Ground-state bootstrap of a soft mode with three components

On the whole of ℝ³, with ħ = 1, H = ½(p_x² + p_y² + p_z²) + V and
  V = (x² + y² + z²) + 0.25(x² + y² + z²)² + 3xyz.
Bound the ground energy E₀ on both sides.

Bounds, including derived ones, are rounded outwards (lower ones down, upper ones up). Widths and growth factors come from the printed numbers, and keep two significant digits.

Expanded, V = 0.25x⁴ + 0.5x²y² + 0.5x²z² + 0.25y⁴ + 0.5y²z² + 0.25z⁴ + 3xyz + x² + y² + z². The ground state is invariant under (y, z) → (−y, −z), (x, z) → (−x, −z), (y, z) → (z, y) and (x, y) → (y, x). The partial derivatives of V are
  V_x = x³ + xy² + xz² + 3yz + 2x
  V_y = x²y + y³ + yz² + 3xz + 2y
  V_z = x²z + y²z + z³ + 3xy + 2z
Stationarity, ⟨[H, O]⟩ = 0, gives
  O = xp_x: ⟨p_x²⟩ = ⟨x⁴⟩ + ⟨x²y²⟩ + ⟨x²z²⟩ + 3⟨xyz⟩ + 2⟨x²⟩
So E₀ = ⟨ε⟩, with ε = 0.75x⁴ + 1.5x²y² + 1.5x²z² + 0.75y⁴ + 1.5y²z² + 0.75z⁴ + 7.5xyz + 2x² + 2y² + 2z².

Every state has ⟨O†O⟩ ≥ 0, and the ground state also has ⟨O†[H, O]⟩ ≥ 0, as O cannot lower its energy. For O = ∂_x + W, with a polynomial W, these are ⟨P⟩ ≥ 0 and ⟨N⟩ ≥ 0, where
  P = xV_x + W² − W_x, N = ½V_xx − 2WV_x + 0.5|∇W|², and likewise in the other variables.

From below:
  O = ∂_x + 1.6x + 0.6yz: P₁ = x⁴ + x²y² + x²z² + 0.36y²z² + 4.92xyz + 4.56x² − 1.6
  O = ∂_y + 1.6y + 0.6xz: P₂ = x²y² + 0.36x²z² + y⁴ + y²z² + 4.92xyz + 4.56y² − 1.6
  O = ∂_z + 1.6z + 0.6xy: P₃ = 0.36x²y² + x²z² + y²z² + z⁴ + 4.92xyz + 4.56z² − 1.6
  ε − 0.5P₁ − 0.5P₂ − 0.5P₃ = 0.25x⁴ + 0.32x²y² + 0.32x²z² + 0.25y⁴ + 0.32y²z² + 0.25z⁴ + 0.12xyz − 0.28x² − 0.28y² − 0.28z² + 2.4
This equals 2.276 + Σ vᵀGv, where the positive pivots of G's Gaussian elimination show that it is a sum of squares:
  v = (z², y², x², 1), G = [0.25, 0.16, 0.1, −0.14; 0.16, 0.25, 0.16, −0.156; 0.1, 0.16, 0.25, −0.14; −0.14, −0.156, −0.14, 0.124], pivots ≈ 0.25, 0.15, 0.15, 0.0044
  v = (xz, y), G = [0.12, 0.06; 0.06, 0.032], pivots ≈ 0.12, 0.0020
Hence E₀ ≥ 2.276.

From above:
  O = ∂_x + 2.4x: N₄ = −4.8x⁴ − 4.8x²y² − 4.8x²z² − 14.4xyz − 8.1x² + 0.5y² + 0.5z² + 3.88
  O = ∂_y + 2.4y: N₅ = −4.8x²y² − 4.8y⁴ − 4.8y²z² − 14.4xyz + 0.5x² − 8.1y² + 0.5z² + 3.88
  O = ∂_z + 2.4z: N₆ = −4.8x²z² − 4.8y²z² − 4.8z⁴ − 14.4xyz + 0.5x² + 0.5y² − 8.1z² + 3.88
  −ε − 0.2N₄ − 0.2N₅ − 0.2N₆ = 0.21x⁴ + 0.42x²y² + 0.42x²z² + 0.21y⁴ + 0.42y²z² + 0.21z⁴ + 1.14xyz − 0.58x² − 0.58y² − 0.58z² − 2.328
This equals −3.37 + Σ vᵀGv:
  v = (y² + z², x², 1), G = [0.21, 0.0577, −0.425; 0.0577, 0.21, −0.29; −0.425, −0.29, 1.042], pivots ≈ 0.21, 0.19, 0.027
  v = (xz, y), G = [0.3046, 0.285; 0.285, 0.27], pivots ≈ 0.30, 0.0033
  v = (xy, z), G = [0.3046, 0.285; 0.285, 0.27], pivots ≈ 0.30, 0.0033
Hence E₀ ≤ 3.37.

Give weight 1 to x, y and z and weight 2 to each momentum. Both conditions, for all O up to a total weight, and stationarity, for products of two such O, form a semidefinite program in the moments. Its least and greatest ⟨H⟩ bound E₀, and its duals are checked exactly. The width between the bounds is relative to the zero-point energy, E₀ − min V ≈ 2.44.

constraints | free moments | lower | upper | width | seconds
⟨V⟩ with position moments only | 4 | −0.0001 | none | — | 0.02
weight 2, without ⟨O†[H, O]⟩ ≥ 0 | 4 | 2.30 | none | — | 0.03
weight 2 (13 operators) | 5 | 2.30 | 3.07 | 0.32 | 0.05
weight 3 (32 operators) | 11 | 2.4323 | 2.449 | 0.0068 | 0.1
weight 4 (71 operators) | 20 | 2.435743 | 2.43592 | 7.3×10⁻⁵ | 0.3
weight 5 (140 operators) | 37 | 2.43575603 | 2.43575611 | 3.3×10⁻⁸ | 1

Trial states give E₀ ≤ 2.470 (Hartree product) and E₀ ≤ 2.43575605 (24 oscillator states a variable). The bootstrap's upper bound passes the first at weight 3.

With constraints left out at weight 4, each bound's distance from the opposite end of the best interval, [2.43575603, 2.43575605], grows by the factor in brackets:

restriction | lower | upper
momenta appear in no product | 2.4259 (×760) | 2.91 (×2900)
no O above weight 2 mixes three variables | 2.435738 (×1.4) | 2.43608 (×2.0)
⟨O†O⟩ only without momenta | 2.32 (×8900) | 2.474 (×230)
⟨O†[H, O]⟩ ≥ 0 only to weight 3, stationarity kept | 2.4334 (×180) | 2.448 (×75)
⟨O†O⟩ only to weight 3 | 2.43529 (×36) | 2.4386 (×17)

The same constraints bound other means. The further columns are uncertified.

mean of | certified at weight 4 | a loose optimum at weight 2, without ⟨O†[H, O]⟩ ≥ 0 | Hartree product state
x² | [0.28499, 0.28513] | 0.3169 | 0.27
x²y² | [0.08189, 0.08209] | 0.10 | 0.075
x⁴ | [0.23458, 0.23473] | 0.1004 | 0.22
p_x² | [0.90009, 0.90025] | 0.82 | 0.91

The loose optimum has ⟨x⁴⟩/⟨x²⟩² = 1.00, as if |x| took a single value, while the true ratio is in [2.885, 2.891]. The variance of x is at least 0.284, so the dipole sum rule makes its polarizability at least 4 × 0.284² ≥ 0.322. The harmonic approximation min V + ½Σω, with min V ≈ 0 and ω ≈ 1.41, 1.41, 1.41, gives 2.115, which is provably too low.